¹¹Be in Elliott's model with pairing: Casimir bounds

¹¹Be is modelled as two protons and five neutrons in the p shell, a finite basis of three oscillator orbitals, outside ⁴He. In MeV,
H = −0.2 Q·Q − 0.4 P,
where Q = Σ √(16π/5) r²Y₂ is Elliott's quadrupole operator within the shell (oscillator length 1), and P is isovector pairing, which has the eigenvalue 3 on one fully coherent L = S = 0 pair. Bound the ground-state energy E.

After allowing for any numerical error, bounds are rounded outwards (lower ones down, upper ones up). Gaps come from the printed numbers.

E is at least the sum of the terms' separate minima, which group theory bounds. Q·Q = 4C − 3L(L + 1) ≤ 4C, with the SU(3) Casimir C = λ² + μ² + λμ + 3λ + 3μ. The orbital symmetry is a Young diagram of 7 boxes, with at most four columns (for the four spin–isospin states), the first two holding at least 5. Its greatest C comes from giving its rows to orbitals (n_z, n_x, n_y) in an extreme order, with λ = Σ(n_z − n_x) and μ = Σ(n_x − n_y). For [4 2 1],
4·(1,0,0) + 2·(0,1,0) + (0,0,1) = (4, 2, 1), so (λ, μ) = (2, 1) and C = 16.
The three diagrams are:
diagram | quanta | (λ, μ) | C | −0.8 C
[4 2 1] | (4, 2, 1) | (2, 1) | 16 | −12.8
[3 3 1] | 3·(1,0,0) + 3·(0,1,0) + (0,0,1) = (3, 3, 1) | (0, 2) | 10 | −8
[3 2 2] | 3·(1,0,0) + 2·(0,1,0) + 2·(0,0,1) = (3, 2, 2) | (1, 0) | 4 | −3.2

The SO(5) quasi-spin Casimir gives P = (7 − v)(11 − v)/8 + [t(t + 1) − T(T + 1)]/2, when v nucleons of isospin t are unpaired. For T ≥ 3/2, its greatest values are 6 at (v, t, T) = (1, 1/2, 3/2), 4 at (3, 3/2, 3/2), 7/2 at (1, 1/2, 5/2) and 5/2 at (3, 1/2, 3/2). Together, E ≥ −12.8 − 0.4·6 = −15.2 MeV.

The density-matrix conditions DQG (⟨O†O⟩ ≥ 0 for O quadratic in the nucleon operators) and T1, T2 (⟨O†O + OO†⟩ ≥ 0 for cubic O), averaged over isospin with ⟨T²⟩ ≥ 15/4, treat the terms together. The caps Q·Q ≤ 64 and P ≤ 6 can be added to them. Gaps to the best upper bound are shares of the quadrupole energy's cap, 12.8 MeV, and the relaxations' means are uncertified.
method | bound | gap | ⟨Q·Q⟩ | ⟨P⟩ | time
separate minima | ≥ −15.20 | 10% | – | – | –
DQG | ≥ −20.11 | 49% | 85.00 | 7.75 | 30 ms
DQG, caps | ≥ −15.20 | 10% | 64.00 | 6.00 | 30 ms
DQG, T1, T2 | ≥ −18.65 | 37% | 78.40 | 7.42 | 70 ms
DQG, T1, T2, caps | ≥ −15.20 | 10% | 64.00 | 6.00 | 60 ms
Hartree–Fock | ≤ −10.79 | – | 46.00 | 4.00 | 40 ms
diagonalization | ≤ −13.86 | – | 57.92 | 5.71 | 7 ms

The DQG optimum exceeds Q·Q's cap by 21 and P's cap by 1.75. Adding one cap alone raises its bound to −15.91 for Q·Q and −19.41 for P. With T1 and T2, the optimum exceeds Q·Q's cap by 14.4 and P's cap by 1.42. Bounding only the mean of T² admits states of lower isospin, for which these caps needn't hold. In the best trial state, the terms fall short of their caps by 0.2·(64 − 57.92) ≈ 1.22 MeV (Q·Q) and 0.4·(6 − 5.71) ≈ 0.12 MeV (P). In all, −15.20 ≤ E ≤ −13.86 MeV. Any other diagram raises the separate minima by at least 4.8, and E is at most 1.34 above them, so the ground state has weight at least 1 − 1.34/4.8 ≥ 0.72 in [4 2 1].